Grand potential of free fermions on the face-centred cubic lattice with second neighbours at T = 1

The infinite face-centred cubic lattice with second neighbours has a site at each integer (r₁,r₂,r₃). Sites that differ by (1,0,0), (0,1,0), (0,0,1), (1,−1,0), (1,0,−1) or (0,1,−1) share a bond of type 1, and those that differ by (1,−1,−1), (1,−1,1) or (1,1,−1) share a bond of type 2. Spinless fermions hop with the one-particle matrix h, whose elements are −2 on type 1 and −1 on type 2, at zero chemical potential. With Boltzmann's constant 1, bound W = −T ln 2 − Ω, where Ω is the grand potential per site.

Bounds are rounded outwards (lower ones down, upper ones up), and the gaps between them come from the printed numbers.

Over h's eigenvalues ε, Ω = ⟨ε⟩/2 − T⟨ln 2cosh(ε/2T)⟩. So W is the mean of g(x) = ln cosh((1/2)√x) over the spectrum of x = h². As a sum of T ln(1 + x/ν²) over Matsubara frequencies ν, g has derivatives of alternating sign. The largest absolute row sum of h is 30, so x ≤ 900.

Summing the squares in a row of hᵏ gives the diagonal of h²ᵏ.
h²: 12×2² + 6×1² = 54; h⁴: 54² + 12×24² + 6×16² + 24×12² + 12×6² + 24×4² + 6×1² = 15642; h⁶: 672² + 12×552² + 6×399² + 24×264² + 12×192² + 24×138² + 8×90² + 48×60² + 6×48² + 24×30² + 12×20² + 24×15² + 24×6² + 6×1² = 7919460.

For k = 0, 1, …, the moments mₖ = ⟨xᵏ⟩ begin 1, 54, 15642, 7919460, 4751272890, 3109617573804. The means of (900 − x)xᵏ begin 846, 32958, 6158340, 2376241110, 1166528027196.

A Gauss, Radau or Lobatto rule replaces the spectrum by a few weighted nodes with the same moments up to order K, fixing none, one or both ends of x's range as nodes. The others are the roots of a polynomial that is orthogonal under the weight which vanishes at those ends. The rule integrates a Hermite interpolant of g, whose remainder has one sign, so rules with a node at 0 give lower bounds and the others upper bounds.
K = 1: Lobatto gives (47/50) g(0) + (3/50) g(900), so W ≥ 0.858.
   Gauss gives g(54), so W ≤ 2.982.
K = 2: Radau gives (707/869) g(0) + (162/869) g(869/3), so W ≥ 1.457.
   Radau gives 0.98253 g(1831/47) + 0.01747 g(900) ≈ 2.38715 + 0.24994, so W ≤ 2.638.
K = 3: Lobatto gives 0.7440 g(0) + 0.2473 g(186.9) + 0.008650 g(900) ≈ 0 + 1.5190 + 0.1238, so W ≥ 1.642.
   Gauss, from the roots of 707x² − 393044x + 10165482, gives 0.94655 g(27.194) + 0.0534475 g(528.738) ≈ 1.8171 + 0.5774, so W ≤ 2.395.
K = 4: Radau, from the roots of x² − 725.2x + 63404, gives 0.6291 g(0) + 0.3397 g(101.7) + 0.03120 g(623.5) ≈ 0 + 1.477 + 0.368, so W ≥ 1.845.
   Radau, from the roots of x² − 438.3x + 9795, gives 0.9275 g(23.62) + 0.06836 g(414.7) + 0.004161 g(900) ≈ 1.618 + 0.649 + 0.060, so W ≤ 2.327.

Gaps are relative to the last row's midpoint, W ≈ 2.16, and some odd K are skipped.
K | W ≥ | W ≤ | gap/W
5 | 1.940 | 2.273 | 15%
6 | 2.027 | 2.249 | 10%
7 | 2.069 | 2.228 | 7.4%
8 | 2.102 | 2.215 | 5.2%
10 | 2.131 | 2.194 | 2.9%
12 | 2.143 | 2.179 | 1.7%
14 | 2.149 | 2.171 | 1.0%
These rules and 14 exact moments took 0.2 s. The high-temperature series begins 27/4 − 2607/32 + 43997/16 − 128208951/1024 ≈ −122529, with growing terms. At K = 8, knowing only x ≤ 1800 gives W ≤ 2.223, and having no ceiling W ≤ 2.228, which multiply the gap by 1.1 and 1.1.

Now reverse the hopping's sign on the (1,−1,1) bonds.
h²: 12×2² + 6×1² = 54; h⁴: 54² + 4×24² + 14×16² + 16×12² + 4×6² + 32×4² + 8×2² + 6×1² = 11802.
The moments become 1, 54, 11802, 4386660, 1982417850, 981805697964, …, first differing at m₂. With the same K for both models, it takes K = 11 to prove that this lowers Ω, by W ≥ 2.193 against the old bound, W ≤ 2.185.